Rydberg blockade on a king's graph with vacancies (35 atoms), at detuning Δ = 2

35 atoms sit on a square grid of spacing 1 (dots are empty):
  1  2  3  4  5  6  7
  8  9  . 10  .  . 11
 12 13 14  . 15  . 16
  .  . 17 18  . 19  .
 20 21  . 22 23 24 25
 26  . 27 28  .  . 29
 30 31 32 33  . 34 35
A radius of 1.6 blockades 67 pairs. No such pair may be doubly excited. In units of half the Rabi frequency, H = −Σ σˣᵢ − Δk on the allowed configurations, where k counts excited atoms and Δ = 2. Bound the lowest energy E₀.

Bounds, including those on Hψ/ψ, ⟨k⟩ and the cliques' levels, are rounded outwards (lower ones down, upper ones up). Widths come from the printed bounds.

Keeping the blockade only inside the cliques {1,2,8,9}, {3}, {4,5,10}, {6,7,11}, {12}, {13,14,17}, {15}, {16}, {18,22,23}, {19,24,25}, {20,21}, {26,30,31}, {27,28,32,33}, {29,34,35} enlarges the space, which can only lower the energy. Each clique is then a superatom whose drive grows as √size, with lowest level −(2 + √(4 + 4×4))/2 > −3.237, −(2 + √(4 + 4×3))/2 = −3, −(2 + √(4 + 4×2))/2 > −2.733 and −(2 + √(4 + 4×1))/2 > −2.415, so E₀ ≥ −2×3.237 − 7×3 − 2.733 − 4×2.415 = −39.867. Keeping it inside the larger parts {1…17} and {18…35}, with 1529 and 1778 states, certified diagonalization gives E₀ ≥ −19.687 − 16.865 = −36.552.

Off-diagonal elements are ≤ 0, so E₀ ≥ min Hψ/ψ for any ψ > 0 (Barta). The N(k) configurations with k excitations leave at most F(k) atoms free to be excited. Take ψ = 1.15ᵏ. Then Hψ/ψ (last column) is lowest for an excited set that leaves the most free:
k | N | F | −k/1.15 − 2k − 1.15F ≥
0 | 1 | 35 | −40.25
1 | 35 | 32 | −39.67
2 | 528 | 30 | −40.24
3 | 4521 | 27 | −39.66
4 | 24,360 | 25 | −40.23
5 | 86,606 | 22 | −39.65
6 | 207,465 | 20 | −40.22
7 | 336,822 | 18 | −40.79
8 | 369,522 | 16 | −41.36
9 | 272,164 | 13 | −40.78
10 | 133,652 | 11 | −41.35
11 | 43,195 | 8 | −40.77
12 | 8841 | 6 | −41.34
13 | 1016 | 3 | −40.76
14 | 46 | 0 | −40.18
So this ψ gives E₀ ≥ −41.36. From above, ψ = 2.4ᵏ weights the rows by N×5.76ᵏ, mostly k = 8 (1.1%), k = 9 (4.8%), k = 10 (13.6%), k = 11 (25.4%), k = 12 (29.9%), k = 13 (19.8%) and k = 14 (5.2%). The unrounded weights give ⟨k⟩ ≥ 11.574, so E₀ ≤ −(2 + 2/2.4)⟨k⟩ ≤ −32.79.

Now let ψ be any function of k. Barta gives E₀ ≥ −41.01 if every ratio r(k) = ψ(k+1)/ψ(k) has F(k)r(k) ≤ 41.01 − 2k − k/r(k−1). Rounding each down:
  r(0) = 41.01/35 → 1.1717
  r(1) = (41.01 − 2 − 1/1.1717)/32 → 1.1923
  r(2) = (41.01 − 4 − 2/1.1923)/30 → 1.1777
  r(3) = (41.01 − 6 − 3/1.1777)/27 → 1.2023
  r(4) = (41.01 − 8 − 4/1.2023)/25 → 1.1873
  r(5) = (41.01 − 10 − 5/1.1873)/22 → 1.2181
  r(6) = (41.01 − 12 − 6/1.2181)/20 → 1.2042
  r(7) = (41.01 − 14 − 7/1.2042)/18 → 1.1776
  r(8) = (41.01 − 16 − 8/1.1776)/16 → 1.1385
  r(9) = (41.01 − 18 − 9/1.1385)/13 → 1.1619
  r(10) = (41.01 − 20 − 10/1.1619)/11 → 1.1275
  r(11) = (41.01 − 22 − 11/1.1275)/8 → 1.1567
  r(12) = (41.01 − 24 − 12/1.1567)/6 → 1.1059
  r(13) = (41.01 − 26 − 13/1.1059)/3 → 1.0849
and finally 41.01 − 28 − 14/1.0849 ≈ 0.11 ≥ 0. This is a tridiagonal eigenproblem with squared off-diagonals (k+1)F(k) = 35, 64, 90, 108, 125, 132, 140, 144, 144, 130, 121, 96, 78, 42. Rayleigh's upper bound replaces F(k) by its mean (k+1)N(k+1)/N(k), giving 35, 60.3, 77.1, 86.2, 88.9, 86.2, 79.6, 70.2, 59.7, 49.1, 39.1, 29.5, 19.4, 8.87.

Barta's and Rayleigh's bounds, each optimized separately, with parameters counted after symmetry and widths relative to the 4.86 that driving provably gains below −28:
  ψ(k), from the two tridiagonal eigenvalues (14 parameters): [−41.01, −32.86], 168%
The larger parts do better from below, and narrow that to [−36.552, −32.86], 76%.

Elsewhere ψ(k) gives [−7.65, −7.08] at Δ = −4, [−22.39, −17.26] at Δ = 0 and [−282.09, −280.44] at Δ = 20. For large Δ the ends approach −14Δ − 42/Δ and −14Δ − 8.87/Δ.